BH₂⁶⁺ as an isosceles triangle with an apex of 75°: a lower bound from the local energy of a combination of Slater functions

An electron moves around these fixed nuclei, with positions (x, y, z) in bohr:
  1: charge 5 at (−0.009, 0, 0)
  2: charge 1 at (0.546, 0.426, 0)
  3: charge 1 at (0.546, −0.426, 0)
E is the ground-state energy. In atomic units, without the constant repulsion between the nuclei, H = −∇²/2 + V, where V is the sum over the nuclei of −(charge)/(distance from the nucleus). Write Δ for ∇².
A variational calculation with many Gaussians gives E ≈ −15.386 (computed). The task is to prove a lower bound without a basis set.

Terms that are alike share a coefficient, and are written as sums:
  Σ is over all the nuclei
  Σ_A is over nucleus 1
  Σ_B is over nuclei 2 and 3
  Σ_K is over the pairs (1, 2) and (1, 3), 0.70 apart
  Σ_L is over the pair (2, 3), 0.85 apart
  Σ_T is over the triple (1, 2, 3)
Inside a sum, a, b and d are the electron's distances from the first, second and third nucleus. So |∇a| = 1 and Δa = 2/a, and c = ∇a·∇b is the cosine of the angle between the directions to the two nuclei. Also r² = x² + y² + z².

For a positive function P, which may have cusps but no kink across a surface, the local energy of φ = P is
  W = Hφ/φ = V − ΔP/(2P).
For any state ψ, integration by parts gives ⟨ψ|H − W|ψ⟩ = ∫|∇ψ − ψ∇φ/φ|²/2 ≥ 0, so E ≥ inf W (Barta's inequality). If P is a linear combination of fixed functions, W ≥ a given bound is one linear constraint on the coefficients for each point, so the best bound comes from linear programs, and needs no integrals. Only a few constraints are active. Adding a multiple of f to P changes W at the rate ((V − W)f − Δf/2)/P. The sum of these rates, weighted by the active constraints' Lagrange multipliers, is the rate at which the best bound starts to change, so it gives the coefficient's sign. The exception is an f that outgrows P far away, as a negative coefficient would then make P negative. Limits are for ε → 0⁺. Where W diverges, the constraint is that its leading coefficient is not negative, and the rates are those of that coefficient. The rates use the printed coefficients. Multipliers and optimized values are only computed. The multipliers add up to 1, apart from those where W diverges, and negligible ones are left out. “Proved” means that P > 0 and W ≥ the bound were verified for all configurations by interval arithmetic on boxes, with 1/r as a coordinate far away, and with each pole bounded through its coefficient. Proved bounds are rounded down, and the gaps and their percentages come from the bounds and E as printed.

Far away, W tends to −k²/2 if P falls off as exp(−kr), so the bound can only approach E if k ≤ √(−2E) ≈ 5.55. Start with equal orbitals on all the nuclei, P = Σ(exp(−5.1a)). At a nucleus, W has a pole with coefficient 5.1/P minus the charge. For one nucleus of each kind:
  nucleus 1: P ≈ 1.056, coefficient −0.170
  nucleus 2: P ≈ 1.041, coefficient 3.899
A negative pole leaves W unbounded below, so this gives no bound.

Each new term comes from a scan of simple ones, with exponents and constants sized from the variational calculation. Every candidate in turn is added, with all the coefficients roughly optimized, and is set aside if that fails or makes them very large. One of the rest is picked by how close its bound comes to the computed E, with a penalty for a long formula. The other candidates shown are sampled afterwards, favouring those that gain, but leaving out any that beat it or nearly tie. Pairs of the candidates shown are tried too, though some may be skipped. A pair is kept only if it looks clearly better than those tried that include the term picked and have no tiny coefficient. The search also tries dropping a term that it added earlier. These tries are reported only when they are adopted.

Round 1. About 80 candidates are tried for a term βf, including these:
  f = Σ_K(exp(−5.1a)/(1 + b)), Δf = Σ_K((−10.2/(a(1 + b)) + 26.01/(1 + b) − 2/(b(1 + b)²) + 10.2c/(1 + b)² + 2/(1 + b)³) exp(−5.1a)).
  f = y² exp(−5.1√(0.05 + r²))/(0.05 + r²), Δf = (2/(0.05 + r²) − 35.7y²/((0.05 + r²)√(0.05 + r²)) − 14y²/(0.05 + r²)² + 26.01r²y²/(0.05 + r²)² + 25.5r²y²/((0.05 + r²)²√(0.05 + r²)) + 8r²y²/(0.05 + r²)³) exp(−5.1√(0.05 + r²)).
  f = Σ_L(exp(−2.55a − 2.55b)), Δf = Σ_L((−5.1/a − 5.1/b + 13.005(1 + c)) exp(−2.55a − 2.55b)).
  f = exp(−10√(0.2 + r²)), Δf = (100r²/(0.2 + r²) + 10r²/((0.2 + r²)√(0.2 + r²)) − 30/√(0.2 + r²)) exp(−10√(0.2 + r²)).
  f = Σ_A(exp(−5.1a)), Δf = Σ_A((26.01 − 10.2/a) exp(−5.1a)).
With all the coefficients optimized again:
  f | best β | bound
  Σ_K(exp(−5.1a)/(1 + b)) | 3.1 | −16.7
  y² exp(−5.1√(0.05 + r²))/(0.05 + r²) | no bound
  Σ_L(exp(−2.55a − 2.55b)) | −1.3 | −30.5
  exp(−10√(0.2 + r²)) | −3.2 | −20.9
  Σ_A(exp(−5.1a)) | 15 | −17.3
Keep Σ_K(exp(−5.1a)/(1 + b)), so that P = Σ(exp(−5.1a)) + β Σ_K(exp(−5.1a)/(1 + b)).
With β = 3, E ≥ −16.72 is proved, which leaves a gap of 1.3 to the computed E.
At the optimum, the active constraint is:
  (1) (−0.14, 0, 0), 0.13 from nucleus 1: multiplier 1

Round 2. About 80 candidates are tried for a term γf, including these:
  f = Σ_K(exp(−5.1a)/(0.3 + b)), Δf = Σ_K((−10.2/(a(0.3 + b)) + 26.01/(0.3 + b) − 2/(b(0.3 + b)²) + 10.2c/(0.3 + b)² + 2/(0.3 + b)³) exp(−5.1a)).
  f = Σ_L((a + b)² exp(−2.55a − 2.55b)), Δf = Σ_L((4(a + b)/a − 5.1(a + b)²/a + 4(a + b)/b − 5.1(a + b)²/b + 4(1 + c) − 20.4(1 + c)(a + b) + 13.005(1 + c)(a + b)²) exp(−2.55a − 2.55b)). It outgrows P far away, so γ ≥ 0.
  f = Σ_K(exp(−5a − 5b)), Δf = Σ_K((−10/a − 10/b + 50 + 50c) exp(−5a − 5b)).
  f = Σ_L(ab exp(−5a − 5b)), Δf = Σ_L((2a/b + 2b/a − 10a(2 + c) − 10b(2 + c) + 2c + 50ab(1 + c)) exp(−5a − 5b)).
  f = Σ_L(b² exp(−5.1a) + a² exp(−5.1b)), Δf = Σ_L((6 − 10.2b²/a + 26.01b² − 20.4bc) exp(−5.1a) + (6 − 10.2a²/b + 26.01a² − 20.4ac) exp(−5.1b)). It outgrows P far away, so γ ≥ 0.
With all the coefficients optimized again:
  f | rate at (1) | best γ | bound
  Σ_K(exp(−5.1a)/(0.3 + b)) | −0.66 | −2.6 | −16.22
  Σ_L((a + b)² exp(−2.55a − 2.55b)) | −0.42 | no gain (meaning under about 1% of what is left to gain)
  Σ_K(exp(−5a − 5b)) | −0.21 | −1.9 | −16.41
  Σ_L(ab exp(−5a − 5b)) | −0.0030 | −7.8 | −16.69
  Σ_L(b² exp(−5.1a) + a² exp(−5.1b)) | −0.28 | no gain
Keep Σ_K(exp(−5.1a)/(0.3 + b)), so that P = Σ(exp(−5.1a)) + β Σ_K(exp(−5.1a)/(1 + b)) + γ Σ_K(exp(−5.1a)/(0.3 + b)).
With γ = −3 and β = 16.2, E ≥ −16.23 is proved, which leaves a gap of 0.84.
At the optimum, the active constraint is:
  (1) (0.49, 0, 0), 0.43 from nuclei 2 and 3: multiplier 1

Round 3. So far k = 5.1. Try other values in P = Σ(exp(−ka)) + β Σ_K(exp(−ka)/(1 + b)) + γ Σ_K(exp(−ka)/(0.3 + b)), optimizing the coefficients for each:
  k = 3.9: no bound
  k = 4.4: no bound
  k = 4.8: no bound
  k = 5.1: −16.22
  k = 5.2: set aside (meaning that the optimization failed, or made a coefficient far larger)
  k = 5.5: set aside
So k stays at 5.1.

Round 4. About 80 candidates are tried for a term δf, including these:
  f = Σ_L((a − b) exp(−5.1a) + (b − a) exp(−5.1b)), Δf = Σ_L((2/a − 10.2(a − b)/a − 2/b + 10.2(c − 1) + 26.01(a − b)) exp(−5.1a) + (−2/a + 2/b − 10.2(b − a)/b + 10.2(c − 1) + 26.01(b − a)) exp(−5.1b)).
  f = Σ_A(a² exp(−5.1a)), Δf = Σ_A((6 − 30.6a + 26.01a²) exp(−5.1a)). It outgrows P far away, so δ ≥ 0.
  f = Σ_B(a² exp(−15a)), Δf = Σ_B((6 − 90a + 225a²) exp(−15a)).
  f = Σ_K(b² exp(−5.1a)), Δf = Σ_K((6 − 10.2b²/a + 26.01b² − 20.4bc) exp(−5.1a)). It outgrows P far away, so δ ≥ 0.
  f = Σ_K(ab exp(−7.5a − 7.5b)), Δf = Σ_K((2a/b + 2b/a − 15a(2 + c) − 15b(2 + c) + 2c + 112.5ab(1 + c)) exp(−7.5a − 7.5b)).
  f = x² exp(−5.1√(0.05 + r²))/(0.05 + r²), Δf = (2/(0.05 + r²) − 35.7x²/((0.05 + r²)√(0.05 + r²)) − 14x²/(0.05 + r²)² + 26.01r²x²/(0.05 + r²)² + 25.5r²x²/((0.05 + r²)²√(0.05 + r²)) + 8r²x²/(0.05 + r²)³) exp(−5.1√(0.05 + r²)).
  f = Σ_A(exp(−5.1a)/(1 + a)), Δf = Σ_A((−10.2/(a(1 + a)) + 26.01/(1 + a) − 2/(a(1 + a)²) + 10.2/(1 + a)² + 2/(1 + a)³) exp(−5.1a)).
With all the coefficients optimized again:
  f | rate at (1) | best δ | bound
  Σ_L((a − b) exp(−5.1a) + (b − a) exp(−5.1b)) | 1.6 | 0.83 | −16.00
  Σ_A(a² exp(−5.1a)) | 0.097 | 0.27 | −16.21
  Σ_B(a² exp(−15a)) | −0.0092 | −39 | −16.15
  Σ_K(b² exp(−5.1a)) | −0.42 | no gain
  Σ_K(ab exp(−7.5a − 7.5b)) | 0.0013 | 25 | −16.20
  x² exp(−5.1√(0.05 + r²))/(0.05 + r²) | 0.48 | 0.41 | −16.07
  Σ_A(exp(−5.1a)/(1 + a)) | −0.14 | −0.41 | −16.19
Keep Σ_L((a − b) exp(−5.1a) + (b − a) exp(−5.1b)), so that P = Σ(exp(−5.1a)) + β Σ_K(exp(−5.1a)/(1 + b)) + γ Σ_K(exp(−5.1a)/(0.3 + b)) + δ Σ_L((a − b) exp(−5.1a) + (b − a) exp(−5.1b)).
With δ = 0.83, γ = −1.2 and β = 5.4, E ≥ −16.01 is proved, which leaves a gap of 0.62.
At the optimum, the active constraints are:
  (1) (−0.19, 0, 0), 0.18 from nucleus 1: multiplier 0.67
  (2) (0.21, 0.25, 0), 0.33 from nucleus 1: multiplier 0.33
  (3) (0.546 + ε, 0.426, 0), on nucleus 2: the coefficient of 1/ε in W, multiplier 0.025

Round 5. About 80 candidates are tried for a term ηf, including these:
  f = y² exp(−10√(0.05 + r²)), Δf = (2 + 100r²y²/(0.05 + r²) + 10r²y²/((0.05 + r²)√(0.05 + r²)) − 70y²/√(0.05 + r²)) exp(−10√(0.05 + r²)).
  f = Σ_L(b exp(−5.1a) + a exp(−5.1b)), Δf = Σ_L((2/b − 10.2b/a + 26.01b − 10.2c) exp(−5.1a) + (2/a − 10.2a/b + 26.01a − 10.2c) exp(−5.1b)). It outgrows P far away, so η ≥ 0.
  f = Σ_K(exp(−5a − 5b)).
  f = Σ_T(abd exp(−1.7a − 1.7b − 1.7d)). It outgrows P far away, so η ≥ 0.
  f = Σ_K(exp(−2.55a − 2.55b)/(a + b)), Δf = Σ_K((−5.1/(a(a + b)) − 5.1/(b(a + b)) + 13.005(1 + c)/(a + b) − 2/(a(a + b)²) − 2/(b(a + b)²) + 10.2(1 + c)/(a + b)² + 4(1 + c)/(a + b)³) exp(−2.55a − 2.55b)).
With all the coefficients optimized again:
  f | rates at (1), (2), (3) | weighted sum | best η | bound
  y² exp(−10√(0.05 + r²)) | −0.028, 0.030, −0.00030 | −0.0089 | −2.4 | −15.99
  Σ_L(b exp(−5.1a) + a exp(−5.1b)) | −0.23, −0.59, 7.9 | −0.15 | no gain
  Σ_K(exp(−5a − 5b)) | −0.16, 0.57, 0.27 | 0.088 | 3.1 | −15.84
  Σ_T(abd exp(−1.7a − 1.7b − 1.7d)) | −0.060, −0.00075, −0.098 | −0.043 | no gain
  Σ_K(exp(−2.55a − 2.55b)/(a + b)) | −1.1, 3.6, 1.6 | 0.49 | 8.3 | −15.67
Keep Σ_K(exp(−2.55a − 2.55b)/(a + b)), so that P = Σ(exp(−5.1a)) + β Σ_K(exp(−5.1a)/(1 + b)) + γ Σ_K(exp(−5.1a)/(0.3 + b)) + δ Σ_L((a − b) exp(−5.1a) + (b − a) exp(−5.1b)) + η Σ_K(exp(−2.55a − 2.55b)/(a + b)).
With η = 8, δ = 0.1, γ = −38.8 and β = 107, E ≥ −15.68 is proved, which leaves a gap of 0.29.

In all, P = Σ(exp(−5.1a)) + 107 Σ_K(exp(−5.1a)/(1 + b)) − 38.8 Σ_K(exp(−5.1a)/(0.3 + b)) + 0.1 Σ_L((a − b) exp(−5.1a) + (b − a) exp(−5.1b)) + 8 Σ_K(exp(−2.55a − 2.55b)/(a + b))
gives E ≥ −15.68. The gap is 1.9% of the binding energy, −E.